Sturmian bounds for Li₂HeH₅¹²⁺ as a piece of the face-centred cubic lattice

Nuclei 1–8, of charges 1, 1, 3, 3, 1, 1, 1, 2, are fixed at (0,0,0), (0,0,2), (0,1,1), (1,0,1), (1,1,2), (1,2,1), (2,1,1) and (2,2,2), in units of 0.8/√2. An electron in ℝ³, at distances r₁, …, r₈ from them, has H = −½Δ − 1/r₁ − 1/r₂ − 3/r₃ − 3/r₄ − 1/r₅ − 1/r₆ − 1/r₇ − 2/r₈ in atomic units. We enclose its ground energy E.

Bounds are rounded outwards (lower ones down, upper ones up), and the ratios Mv/v up for E's lower bound and down for its upper one. Gaps and percentages of −E come from the printed bounds.

The point group Cs makes the sites within {3,4} and {6,7} equivalent. The table gives the distances Rᵢⱼ, the potential of the other charges Zⱼ, and ⟨H⟩ (rounded up) in each nucleus's own 1s orbital. Distances, overlaps and matrices are shown rounded, but used unrounded.
site | to 1 | to 2 | to 3 | to 4 | to 5 | to 6 | to 7 | to 8 | Σ Zⱼ/Rᵢⱼ | 1s energy
1 | 0 | 1.13 | 0.8 | 0.8 | 1.39 | 1.39 | 1.39 | 1.96 | 11.6 | −8.76
2 | 1.13 | 0 | 0.8 | 0.8 | 0.8 | 1.39 | 1.39 | 1.6 | 12.3 | −9.10
3 | 0.8 | 0.8 | 0 | 0.8 | 0.8 | 0.8 | 1.13 | 1.39 | 11.1 | −15.3
5 | 1.39 | 0.8 | 0.8 | 0.8 | 0 | 0.8 | 0.8 | 0.8 | 14.5 | −9.86
6 | 1.39 | 1.39 | 0.8 | 1.13 | 0.8 | 0 | 0.8 | 0.8 | 12.8 | −9.36
8 | 1.96 | 1.6 | 1.39 | 1.39 | 0.8 | 0.8 | 0.8 | 0 | 9.22 | −10.7
Site 3 gives E ≤ −15.3, and merging all 13 units of charge gives E ≥ −84.5.

In the inner product of −½Δ + k²/2, k/rᵢ = Σₙ Pᵢₙ/n, where Pᵢₙ projects on the n² Sturmians of shell n about site i (hydrogen orbitals, all with exponent k). So H ≥ −k²/2 exactly when K = Σ ZᵢPᵢₙ/n is at most k (Birman–Schwinger). Past shell N, replacing 1/n by 1/(N+1) raises K and gives a lower bound on E, while replacing it by 0 gives an upper bound. As Σₙ Pᵢₙ = 1, either leaves a finite matrix.

For N = 1, K ≤ 6.5 + ½Σ ZᵢPᵢ₁, and that sum's nonzero eigenvalues are those of Mᵢⱼ = S(Rᵢⱼ)Zⱼ, with the overlap S(R) = (1+kR)e^(−kR). For a positive v, the top one lies between the least and greatest (Mv)ᵢ/vᵢ (Collatz–Wielandt). At k = 8.1, S(0.8) = 0.011, S(1.13) = 0.0011 and the rest are under 0.0005. Here are M, with its columns summed over equivalent sites, and a v:
M | 1 | 2 | 3,4 | 5 | 6,7 | 8 | v | Mv/v
1 | 1 | 0.001 | 0.069 | <0.001 | <0.001 | <0.001 | 1 | 1.071
2 | 0.001 | 1 | 0.069 | 0.011 | <0.001 | <0.001 | 1 | 1.082
3 | 0.011 | 0.011 | 3.034 | 0.011 | 0.013 | <0.001 | 1 | 3.082
5 | <0.001 | 0.011 | 0.069 | 1 | 0.023 | 0.023 | 1 | 1.127
6 | <0.001 | <0.001 | 0.038 | 0.011 | 1.011 | 0.023 | 1 | 1.084
8 | <0.001 | <0.001 | 0.001 | 0.011 | 0.023 | 2 | 1 | 2.036
So K ≤ 6.5 + 3.082/2 ≤ 8.1, and E ≥ −32.805.
For the upper bound, K ≥ Σ ZᵢPᵢ₁. At k = 3.8, S(0.8) = 0.193, S(1.13) = 0.072, S(1.39) = 0.032, S(1.6) = 0.016 and S(1.96) = 0.0049. Here are M, with its columns summed over equivalent sites, and a v:
M | 1 | 2 | 3,4 | 5 | 6,7 | 8 | v | Mv/v
1 | 1 | 0.072 | 1.160 | 0.032 | 0.065 | 0.010 | 1 | 4.647
2 | 0.072 | 1 | 1.160 | 0.193 | 0.065 | 0.032 | 1 | 4.808
3 | 0.193 | 0.193 | 3.580 | 0.193 | 0.265 | 0.065 | 3 | 3.861
5 | 0.032 | 0.193 | 1.160 | 1 | 0.387 | 0.387 | 1 | 5.090
6 | 0.032 | 0.032 | 0.796 | 0.193 | 1.193 | 0.387 | 1 | 3.838
8 | 0.005 | 0.016 | 0.194 | 0.193 | 0.387 | 2 | 0 | –
So K reaches 3.838 ≥ 3.8, and E ≤ −7.22.

More shells, with k tuned, give these bounds in interval arithmetic. Only functions invariant under Cs are needed, as the ground state is positive.
N | functions | tail 13/(N+1) | lower | upper | gap/(−E) | time
1 | 6 | 13/2 | −32.2 | −7.5 | 146% | 80 ms
2 | 26 | 13/3 | −21.0 | −11.3 | 57% | 70 ms
3 | 68 | 13/4 | −18.1 | −14.3 | 23% | 80 ms
4 | 140 | 13/5 | −17.4 | −15.9 | 8.9% | 0.1 s
6 | 406 | 13/7 | −17.04 | −16.73 | 1.8% | 0.4 s
8 | 888 | 13/9 | −16.98 | −16.84 | 0.83% | 1.9 s
10 | 1650 | 13/11 | −16.955 | −16.884 | 0.42% | 6.6 s
From N = 6 to 10 the gap falls like N^−2.9. The upper bound passes site 3's −15.3 by N = 4. An uncertified Ritz calculation in 407 Gaussians gives −16.928.

A cut only misprices the weight beyond it. Here, uncertified, are the N = 10 trial state's weights ⟨Pᵢₙ⟩ in percent, the Gaussians' ⟨1/rᵢ⟩ = −∂E/∂Zᵢ, and the same derivative of the N = 2 lower bound.
site | n=1 | 2 | 3 | 4 | 5 | 6 | 7 | n>7 | ⟨1/rᵢ⟩ | at N=2
1 | 2.7 | 16.7 | 38.9 | 30.6 | 6.5 | 1.4 | 0.8 | 2.4 | 1.24 | 2.01
2 | 4.0 | 21.6 | 42.1 | 24.9 | 2.7 | 1.5 | 0.8 | 2.4 | 1.34 | 2.02
3 | 34.9 | 31.6 | 22.3 | 7.5 | 1.2 | 0.9 | 0.4 | 1.2 | 2.26 | 3.91
5 | 8.1 | 28.6 | 39.5 | 16.9 | 2.2 | 1.6 | 0.8 | 2.3 | 1.50 | 2.02
6 | 2.8 | 14.7 | 33.6 | 31.3 | 10.2 | 2.5 | 1.3 | 3.6 | 1.18 | 1.96
8 | 0.4 | 2.5 | 10.6 | 25.0 | 31.0 | 17.6 | 4.7 | 8.2 | 0.810 | 1.92
So ⟨−½Δ⟩ ≈ −16.93 + 1.24 + 1.34 + 6×2.26 + 1.50 + 2×1.18 + 2×0.810 ≈ 4.7. Cutting only some sites from 8 shells to 2 drops the lower bound from −16.98 to −18.00 for {8} (6.0% of −E), −17.47 for {6,7} (2.9%), −17.40 for {3,4} (2.5%), −17.17 for {1} (1.1%), −17.13 for {2} (0.89%) and −17.10 for {5} (0.71%).

Changing the charge of {5}, at N = 8:
charge | E
0.25 | [−15.89, −15.75]
0.5 | [−16.25, −16.11]
0.75 | [−16.61, −16.47]
1 | [−16.98, −16.84]
1.25 | [−17.36, −17.22]
1.5 | [−17.75, −17.62]
E is concave in it, with slope −⟨1/r₅⟩. So the chords from 1 to 0.25 and 1.5 prove 1.2 ≤ ⟨1/r₅⟩ ≤ 1.82.